The order of the low levels of Li₂He₂⁸⁺ (line with spacings R, 2R/3 and R, R = 1 bohr)

Two electrons move in the continuum around fixed nuclei: Li(1), Li(2), He(1) and He(2) lie on a line in that order, with spacings R, 2R/3 and R, where R = 1. In atomic units Ĥ = h₁ + h₂ + 1/r₁₂, with h = −∇²/2 − 3/r_Li(1) − 3/r_Li(2) − 2/r_He(1) − 2/r_He(2). Energies omit the nuclear repulsion, 6/0.6667 + 4/1 + 9/1 + 2·6/1.6667 + 6/2.6667 ≈ 31.45. The point group is C∞v, of whose rotations about the z axis only multiples of 45° are used to sort the states. Levels are numbered 1¹Σ⁺, 2¹Σ⁺, … in each sector. How much of their order can be proved?

Bounds are rounded outwards (lower ones down, upper ones up). Gaps come from the printed numbers.

The states of h below −3.09 are counted by the eigenvalues above 1 of its Birman–Schwinger kernel. Expanding that in 1540 Sturmians, with a bound on the rest, shows that eigenvalue number 18 is at most 0.973, so there are only 17: 7×σ + 4×π + δ. Gaussian orbitals |i⟩ approximate those, and 5×σ + 3×π + δ more allow for correlation. Bounds on their residuals prove h ≥ Σ eᵢ|i⟩⟨i| − 3.09(1 − P), where P projects on all 30. These are the main ones used below, with their radius about the centre of charge, their mean inverse distance from each kind of centre (which shows where they sit) and their e:

orbital | √⟨r²⟩ | ⟨1/r_Li(1)⟩ | ⟨1/r_Li(2)⟩ | ⟨1/r_He(1)⟩ | ⟨1/r_He(2)⟩ | e
1σ | 0.586 | 1.07 | 2.94 | 1.69 | 0.64 | −11.839
2σ | 1.12 | 2.54 | 1.17 | 1.15 | 0.55 | −9.356
3σ | 1.15 | 1.05 | 1.41 | 1.56 | 1.31 | −7.697
1π | 1.07 | 0.81 | 1.21 | 1.03 | 0.59 | −6.190
4σ | 1.5 | 0.70 | 1.01 | 1.38 | 1.76 | −5.706
5σ | 1.4 | 0.77 | 1.00 | 0.82 | 0.56 | −4.968

Without repulsion a configuration has its bare energy, the sum of its e. A state with an electron outside P is only known to lie above −11.839 − 3.09 = −14.929, a ceiling on every bound from these orbitals. Bazley's projection restores part of the repulsion: by Cauchy–Schwarz, 1/r₁₂ is at least the operator that is (Q r₁₂ Q)⁻¹ on a set Q of configurations and 0 elsewhere, so that replacement lowers every level. Here Q holds all 900 products, and the true Ĥ in the same space gives upper bounds (35 s). Each gap is relative to the level's distance below the one-electron ion at −11.836.

level | leading configuration (uncertified) | its bare energy | lower | upper | gap
1¹Σ⁺ | (1σ)² 96% | −11.839 − 11.839 = −23.678 | −22.060 | −21.943 | 1.2%
1³Σ⁺ | 1σ 2σ over 99% | −11.839 − 9.356 = −21.195 | −20.305 | −20.289 | 0.19%
2¹Σ⁺ | 1σ 2σ 97% | −11.839 − 9.356 = −21.195 | −19.974 | −19.906 | 0.84%
2³Σ⁺ | 1σ 3σ 98% | −11.839 − 7.697 = −19.536 | −18.660 | −18.639 | 0.31%
3¹Σ⁺ | 1σ 3σ 89% | −11.839 − 7.697 = −19.536 | −18.454 | −18.376 | 1.2%
4¹Σ⁺ | (2σ)² 83% | −9.356 − 9.356 = −18.712 | −17.430 | −17.342 | 1.6%
1³Π | 1σ 1π 99% | −11.839 − 6.190 = −18.029 | −17.086 | −17.066 | 0.38%
1¹Π | 1σ 1π 97% | −11.839 − 6.190 = −18.029 | −16.935 | −16.882 | 1.1%
3³Σ⁺ | 1σ 4σ 98% | −11.839 − 5.706 = −17.545 | −16.759 | −16.726 | 0.67%
5¹Σ⁺ | 1σ 4σ 88% | −11.839 − 5.706 = −17.545 | −16.567 | −16.451 | 2.5%
4³Σ⁺ | 2σ 3σ 98% | −9.356 − 7.697 = −17.053 | −16.407 | −16.390 | 0.37%
5³Σ⁺ | 1σ 5σ 99% | −11.839 − 4.968 = −16.807 | −16.049 | −16.022 | 0.65%

The same calculation puts every other level at −16.013 or above, so exactly 5·1 + 1·2 + 5·3 + 1·6 = 28 states lie lower, counting each level's spin and spatial degeneracy. The proved order is 1¹Σ⁺ < 1³Σ⁺ < 2¹Σ⁺ < 2³Σ⁺ < 3¹Σ⁺ < 4¹Σ⁺ < 1³Π < 1¹Π < 3³Σ⁺ < 5¹Σ⁺ < 4³Σ⁺ < 5³Σ⁺.

Separate Temple–Lehmann bounds with correlated Gaussians narrow 1¹Σ⁺ to [−21.951716, −21.951414], 1³Σ⁺ to [−20.290542, −20.290104] and 1³Π to [−17.06962, −17.06770].

Where one configuration makes up at least half of both a triplet and a singlet of the same symmetry, the best of these enclosures test Hund's rule. The means are those of the pure configuration in each spin:

configuration | levels | ⟨r₁₂⟩ | ⟨1/r₁₂⟩ | singlet − triplet | lower level
1σ 2σ | 1³Σ⁺, 2¹Σ⁺ | 1.24, 0.970 | 0.922, 1.35 | [0.316104, 0.384542] | triplet
1σ 3σ | 2³Σ⁺, 3¹Σ⁺ | 1.26, 1.17 | 0.925, 1.31 | [0.185, 0.284] | triplet
1σ 1π | 1³Π, 1¹Π | 1.18, 1.05 | 0.993, 1.23 | [0.13270, 0.18762] | triplet
1σ 4σ | 3³Σ⁺, 5¹Σ⁺ | 1.53, 1.49 | 0.814, 1.03 | [0.159, 0.308] | triplet